Choosing moments to bound the energy of [12]annulene in the Hubbard model

The molecule is C₁₂H₁₂, with the SMILES C1=CC=CC=CC=CC=CC=C1. Its 12 carbons, numbered in that order, have one π orbital each, and the 12 bonds are 1–2–…–12 and 1–12. The Hamiltonian is H = −t Σ hᵢⱼ + U Σ nᵢ↑nᵢ↓, where hᵢⱼ = Σσ (c†ᵢσ cⱼσ + h.c.) hops along a bond. Here t = 1 and U = 4, so energies are in units of t.

E₀ is the lowest energy of this finite lattice model with 12 π electrons. Which of 10 families of constraints raise a lower bound on it most cheaply?

Bounds are rounded outwards (lower ones down, upper ones up). Unless stated otherwise, gaps and percentages come from the printed numbers.

The Hückel levels are ±2, ±1.732 (twice), ±1 (twice) and 0 (twice), so 12 free electrons leave an open shell, with two in the two orbitals at 0, at a total of −14.93. With the interaction, the best determinant found, which breaks spin symmetry with |n↑ − n↓| up to 0.77, gives E₀ ≤ −5.6290, and a Lanczos vector of spin 0 over 853,776 determinants gives E₀ ≤ −6.9203. Their difference, 1.2913, serves as the correlation energy.

A ground state makes the matrix ⟨A†B⟩ positive semidefinite for A, B in any list of operators, and has ⟨A†(Σnᵢ − 12)⟩ = 0, so the least ⟨H⟩ under these conditions is a lower bound. The first list has 1, cᵢσ, nᵢ, nᵢ↑nᵢ↓, cᵢ↑cᵢ↓, the spins Sᵢ and their adjoints. Averaging over spin rotations, particle–hole conjugation and the 24 permutations of the atoms that preserve H leaves 28 unknown moments, and the bound is −14.9283, which up to rounding is no better than dropping the interaction. No state has the optimal moments found. They make atom 1 empty, single and double with probabilities p₀ = 0.000, p₁ = 1.000 and p₂ = 0.000, for which Cauchy–Schwarz limits √(⟨h₁₂⟩² + ⟨h₁,₁₂⟩²) to √(8p₁)(√p₀ + √p₂) = 0.00, yet they have √(1.244² + 1.244²) = 1.76.

At atom 1 the equations of motion are
  [c₁↑, H] = −c₂↑ − c₁₂↑ + 4n₁↓c₁↑,
  [n₁↓c₁↑, H] = 4n₁↓c₁↑ − (n₁↓c₂↑ − S⁻₁c₂↓ + c†₂↓c₁↑c₁↓) − (n₁↓c₁₂↑ − S⁻₁c₁₂↓ + c†₁₂↓c₁↑c₁↓).
They suggest some of these 10 candidates, each taken together with adjoints, spin-rotated images and i ↔ j:
- Hubbard operators: nᵢ↓cᵢ↑ on the 12 atoms
- bond hops: c†ᵢσ cⱼσ′ on the 12 bonds
- spin-dressed electrons: Sᶻᵢcⱼ↑ + S⁻ᵢcⱼ↓ on the 12 bonds
- charge-dressed electrons: nᵢcⱼ↑ on the 12 bonds
- pair-dressed holes: c†ⱼ↓cᵢ↑cᵢ↓ on the 12 bonds
- spin-3/2 operators: S⁺ᵢcⱼ↓ on the 12 bonds
- spin-dressed Hubbard operators: Sᶻᵢ(nⱼ↓ − ½)cⱼ↑ + S⁻ᵢ(nⱼ↑ − ½)cⱼ↓ on the 12 bonds
- distant hops: c†ᵢσ cₖσ′ on the 12 pairs i, k two bonds apart
- three-site operators: the spin-½ parts of c†cc, one factor per atom, on the 12 connected triples
- two-site density matrices: ρ ⪰ 0 on the 12 bonds

Each round tries every candidate left. The table gives the share of the remaining gap that it closes, and in brackets the moments that it adds. Of those that close at least 2% and a third of the round's largest share, the best per added moment is kept. A row ends when its family is kept. We stop after six rounds. Figures for sets whose bounds aren't printed use unrounded values.

candidate | round 1 | round 2 | round 3 | round 4 | round 5 | round 6
Hubbard operators | 85% (6) | 78% (5)
bond hops | 84% (28) | 76% (28) | 0% (28) | 15% (27) | 0% (27) | 0% (27)
spin-dressed electrons | 0% (14) | 36% (13) | 51% (18)
charge-dressed electrons | 58% (14) | 38% (13) | 15% (18) | 2% (27) | 1% (27) | 3% (36)
pair-dressed holes | 50% (13) | 26% (13) | 7% (18) | 3% (28) | 1% (28) | 8% (37)
spin-3/2 operators | 0% (10) | 12% (9) | 0% (9) | 24% (7)
spin-dressed Hubbard operators | 0% (15) | 11% (14) | 27% (18) | 33% (27) | 16% (27)
distant hops | 0% (36) | 12% (36) | 0% (35) | 17% (33) | 0% (33) | 0% (33)
three-site operators | 0% (74) | 16% (74) | 14% (87) | 34% (115) | 13% (114) | 18% (144)
two-site density matrices | 33% (1)

round | added | moments | largest block | seconds for the kept set | E₀ ≥ | gap/correlation energy
1 | two-site density matrices | 29 | 4 | 0.03 | −12.3244 | 419%
2 | Hubbard operators | 34 | 6 | 0.03 | −8.1290 | 94%
3 | spin-dressed electrons | 52 | 12 | 0.03 | −7.5119 | 46%
4 | spin-3/2 operators | 59 | 12 | 0.04 | −7.3717 | 35%
5 | spin-dressed Hubbard operators | 86 | 18 | 0.04 | −7.2979 | 29%
6 | pair-dressed holes | 123 | 24 | 0.06 | −7.2691 | 27%

The spin-dressed electrons work together with the two-site density matrices: they raise the bound by under 0.001 in round 1, but by 1.955 in round 2. Once the Hubbard operators are in, the gain from bond hops falls from 4.100 to under 0.001. Leaving one family out of the final set multiplies its gap by 1.11 (two-site density matrices), 6.0 (Hubbard operators), 2.3 (spin-dressed electrons), 1.06 (spin-3/2 operators), 1.29 (spin-dressed Hubbard operators) and 1.08 (pair-dressed holes).

Here are some uncertified moments of the optima found, beside the symmetry-averaged trial state's. Some spin correlations are left out.

moment | round 1 | round 2 | round 6 | trial state
⟨n₁↑n₁↓⟩ | 0.054 | 0.089 | 0.103 | 0.099
⟨h₁₂⟩ | 1.244 | 1.034 | 1.018 | 0.973
⟨S₁·S₂⟩ | – | – | −0.344 | −0.328

With the multipliers checked in interval arithmetic, the families kept give −7.2691 ≤ E₀ ≤ −6.9203. For other values of U, here is the bracket with the first list and Hubbard operators, and the share of it that one more family closes.

U | 1 | 2 | 8 | 16
E₀ ≤ | −12.249 | −10.041 | −3.962 | −2.065
E₀ ≥ | −12.655 | −10.807 | −5.185 | −2.873
bond hops | 0% | 0% | 0% | 0%
spin-dressed electrons | 55% | 55% | 52% | 54%
charge-dressed electrons | 6% | 10% | 18% | 15%
pair-dressed holes | 3% | 5% | 5% | 2%
spin-3/2 operators | 0% | 0% | 0% | 0%
spin-dressed Hubbard operators | 7% | 14% | 50% | 58%
distant hops | 0% | 0% | 0% | 0%
three-site operators | 5% | 9% | 11% | 5%
two-site density matrices | 0% | 0% | 0% | 0%